Hydrogen in a spherical cavity with a harmonic potential: Temple and Lehmann bounds

In atomic units, H = −½∇² − 1/r + 0.125r² acts in the 3D continuum region r < 1.5, with ψ = 0 at r = 1.5. Enclose E, the lowest level with ℓ = 0. Levels are counted within that sector.

Bounds, including intermediate ones, are rounded outwards (lower ones down, upper ones up). Gaps and percentages come from the printed numbers.

If E < ρ ≤ E₂, the second level, then (H − E)(H − ρ) ≥ 0. That gives Temple's E ≥ ⟨H⟩ − variance/(ρ − ⟨H⟩) whenever ⟨H⟩ < ρ. The term 0.125r² is at least 0. Removing the wall at r = 1.5 lowers every level, to the Coulomb level n = 2, so E₂ ≥ −1²/(2·2²) = −0.1250. A share 0.24 of the kinetic energy holds −1/r above its level n = 1, −0.5/0.24. The other 0.76 sees the empty cavity, whose second level exceeds 8.772, so E₂ ≥ 0.76·8.772 − 0.5/0.24 ≥ 4.583. The tangent 1/r ≤ (3/32)/r² + 8/3 turns the empty cavity's Bessel order 1/2 into 1/4. That function's second positive zero exceeds 5.906, so E₂ ≥ 5.906²/4.5 − 8/3 ≥ 5.084. Rounding down, take ρ = 5.

Put r = 1.5x and write the radial function as f(x). On 0 < x < 1,
  Hf = [−64x f″ − 128f′ − (192 − 81x³)f]/(288x).
The measure is x² dx, and f needs f(1) = 0. The first three basis functions are
  f₁ = 1 − x,  Hf₁ = −(2/9)/x + 2/3 + (9/32)x² − (9/32)x³
  f₂ = x − x²,  Hf₂ = −(4/9)/x + 2/3 + (2/3)x + (9/32)x³ − (9/32)x⁴
  f₃ = x² − x³,  Hf₃ = −4/3 + 2x + (2/3)x² + (9/32)x⁴ − (9/32)x⁵
i, j | ⟨fᵢ, fⱼ⟩ | ⟨fᵢ, Hfⱼ⟩ | ⟨Hfᵢ, Hfⱼ⟩
1, 1 | 1/30 | 641/30240 | 649661/11612160
1, 2 | 1/60 | 3989/241920 | 2171119/23224320
2, 2 | 1/105 | 475/24192 | 259139/1520640
1, 3 | 1/105 | 493/40320 | 337607/3548160
2, 3 | 1/168 | 1343/80640 | 7544239/42577920
3, 3 | 1/252 | 347/22176 | 60369227/276756480

Alone, f₁ has ⟨H⟩ = 641/1008 ≈ 0.63591 and variance 1.2740. Subtracting 1.2740/4.3641 ≈ 0.29193 gives E ≥ 0.343.
The 2×2 secular equation 258048ε² − 1994624ε + 938431 = 0 has roots 0.50325 and 7.2265 (rounded up), so E ≤ 0.50325. Lehmann's vector, which maximizes the Temple bound, is near
  f = 21f₁ − 11f₂ = 21 − 32x + 11x²,
  Hf = (2/9)/x + 20/3 − (22/3)x + (189/32)x² − 9x³ + (99/32)x⁴,
with ⟨H⟩ = 485/963 ≈ 0.503634 and variance 0.004272. Subtracting 0.004272/4.496 ≈ 0.000950 gives E ≥ 0.502684.
The 3×3 secular equation ε³ − 27.4949ε² + 153.849ε − 70.5850 ≈ 0 has roots 0.50323, 7.0251 and 19.967 (rounded up), so E ≤ 0.50323. Lehmann's vector is near
  f = 70f₁ − 37f₂ + f₃ = 70 − 107x + 38x² − x³,
  Hf = (8/9)/x + 62/3 − (68/3)x + (977/48)x² − (963/32)x³ + (171/16)x⁴ − (9/32)x⁵,
with ⟨H⟩ ≈ 0.50396 and variance 0.005681. Subtracting 0.005681/4.496 ≈ 0.00126 gives E ≥ 0.50270.

More polynomials close the gap, which is given relative to Δ = E₂ − E ≈ 6.23:
functions | Ritz upper | Temple with Ritz's vector | Lehmann lower | gap/Δ | seconds
1 | 0.64 | 0.34 | 0.34 | 0.048 | 0.001
2 | 0.50325 | 0.50185 | 0.50272 | 8.5e-5 | 0.003
3 | 0.50323 | 0.50208 | 0.50274 | 7.9e-5 | 0.003
4 | 0.50314798 | 0.50314633 | 0.50314719 | 1.3e-7 | 0.004
6 | 0.5031479395 | 0.5031479328 | 0.5031479365 | 4.8e-10 | 0.008

The lower bound that each floor gives, with three functions (the last is min Hψ/ψ for a polynomial with one node):
floor | ρ | Lehmann
free atom | −0.125 | no bound
shared kinetic energy | 4.583 | 0.502640
inverse-square tangent | 5.084 | 0.502764
local energy | 6.73 | 0.503129
At ρ = 5, raising the lower bound from 0.50274 to 0.5031479365 closes 83% of the 3-function gap.

Local-energy bounds on the same level with ∂ψ/∂r = −σψ at r = 1.5:
σ | lower | upper
0 | −0.9212 | −0.9211
0.7 | −0.5038 | −0.5037
7 | 0.2718 | 0.2719
∞ (ψ = 0) | 0.5031 | 0.5032
The level crosses zero between σ = 0.7 and 7.